Effective mass along ∇y from the ground state's density, in an orthorhombic lattice with space group Pbcm

In the infinite continuum, H = −∇² + (∇²√ρ)/√ρ has ground state √ρ, where

ρ = 1 + 0.2 C₁ + 0.2 C₂ − 0.8 C₃
C₁ = cos x
C₂ = sin x sin y
C₃ = sin x cos y sin z

The coordinates are the phases of the reciprocal basis vectors, in which ∇² = ∂x² + 0.75∂y² + 1.25∂z². For small k along ∇y the lowest band is φ|k|². Bound φ = m/m*, which is also a mean-field condensate's superfluid fraction at this density.

Bounds are rounded outwards (lower ones down, upper ones up). Percentages come from the printed numbers.

For periodic u, the state √ρ exp(iκ(y + u)) has energy κ²J, where J = ⟨ρ|∇(y + u)|²⟩ is a mean over the cell. The best u is exact to order κ², so φ = min J/0.75. Subdividing the cell proves 0.15 ≤ ρ ≤ 1.85, so φ ≥ 0.15. By Cauchy–Schwarz, any conserved current also gives a lower bound. A uniform one gives φ ≥ 1/⟨1/ρ⟩ ≥ 0.85, and straight streamlines (Leggett) the mean of each line's harmonic mean, φ ≥ 0.89. At fixed y, ρ averages to 1, so no u(y) improves on φ ≤ 1.

Any u has a residual r = ∇·ρ∇(y + u), and correcting it would lower J by exactly ⟨r (−∇·ρ∇)⁻¹ r⟩. Replacing ρ there by its extremes puts the minimum between J − R/0.15 and J − R/1.85, where R = ⟨r (−∇²)⁻¹ r⟩. These twelve waves are needed, with −∇²f = tf:

wave | t | mean square
f₁ = sin x cos y | 1.75 | 1/4
f₂ = sin x sin y sin z | 3 | 1/8
f₃ = sin z | 1.25 | 1/2
f₄ = sin 2y | 3 | 1/2
f₅ = cos 2y sin z | 4.25 | 1/4
f₆ = sin 2x cos y | 4.75 | 1/4
f₇ = cos 2x sin z | 5.25 | 1/4
f₈ = sin 2x sin y sin z | 6 | 1/8
f₉ = cos 2x sin 2y | 7 | 1/4
f₁₀ = sin 2y cos 2z | 8 | 1/4
f₁₁ = cos 2x cos 2y sin z | 8.25 | 1/8
f₁₂ = cos 2x sin 2y cos 2z | 12 | 1/8

∇y·∇C₁ = 0, ∇y·∇C₂ = 0.75 f₁ and ∇y·∇C₃ = −0.75 f₂. So u = 0 has r = 0.15 f₁ + 0.6 f₂ and R = 0.15²×(1/4)/1.75 + 0.6²×(1/8)/3 ≈ 0.01821, giving 0.838 ≤ φ ≤ 0.987, which gains nothing from below. Next vary u in f₁ and f₂.

−∇·(C₁∇f₁) = (11/8) f₆
−∇·(C₂∇f₁) = (3/8) f₄ − (7/8) f₉
−∇·(C₃∇f₁) = (3/8) f₅ − (1/2) f₇ − (7/8) f₁₁
−∇·(C₁∇f₂) = 2 f₈
−∇·(C₂∇f₂) = (5/16) f₃ − (11/16) f₅ − (13/16) f₇ + (19/16) f₁₁
−∇·(C₃∇f₂) = (3/16) f₄ − (7/16) f₉ − (1/2) f₁₀ + (3/4) f₁₂

With coefficients c₁ and c₂, J = 0.75 − 0.075 c₁ − 0.15 c₂ + 0.4375 c₁² + 0.375 c₂². Near its minimum, u = 0.09 f₁ + 0.2 f₂ has J ≈ 0.731794 and
r = −0.0075 f₁ − 0.0125 f₃ + 0.02325 f₄ + 0.0545 f₅ − 0.02475 f₆ − 0.0035 f₇ − 0.08 f₈ − 0.05425 f₉ − 0.08 f₁₀ − 0.1105 f₁₁ + 0.12 f₁₂.
Then R ≈ 0.00114 (its largest parts being 18% from f₁₀, 16% from f₁₁ and 15% from f₅), so 0.9655 ≤ φ ≤ 0.9750. The best u has the symmetry of ∇y·∇ρ, and all such waves up to a cutoff give:

symmetrized waves in u | J/0.75 ≤ | φ ≥ | φ ≤ | width/(1 − φ) | time
5 with t ≤ 3 | 0.9756 | 0.9667 | 0.9748 | 31% | 0.8 ms
11 with t ≤ 6 | 0.9751 | 0.9690 | 0.9746 | 21% | 0.8 ms
28 with t ≤ 12 | 0.97404 | 0.97328 | 0.97398 | 2.7% | 1 ms
62 with t ≤ 21 | 0.97390 | 0.97378 | 0.97389 | 0.42% | 5 ms
137 with t ≤ 36.75 | 0.973873 | 0.973858 | 0.973872 | 0.054% | 3 ms
302 with t ≤ 63.75 | 0.97386911 | 0.97386821 | 0.97386904 | 0.0032% | 15 ms
608 with t ≤ 102.75 | 0.97386887 | 0.97386881 | 0.97386887 | 0.00023% | 40 ms

So 1.02683228 ≤ m*/m ≤ 1.02683236. Second order in ρ − 1 gives 1 − 0.01821/0.75, which is provably too high, by about 7.1% of 1 − φ. Along ∇x, φ lies in [0.9434, 0.9435], so that direction is heavier. Along ∇z, φ lies in [0.9637, 0.9638], so that direction is heavier.

Changing the modulation gives:

ρ | second order | certified φ
1 + 0.1 C₁ + 0.1 C₂ − 0.4 C₃ | 0.9939 | [0.9938, 0.9939]
1 + 0.2 C₂ − 0.8 C₃ | 0.9757 | [0.9741, 0.9742]
1 + 0.2 C₁ − 0.8 C₃ | 0.9800 | [0.9786, 0.9787]
1 + 0.2 C₁ + 0.2 C₂ | 0.9957 | [0.9956, 0.9957]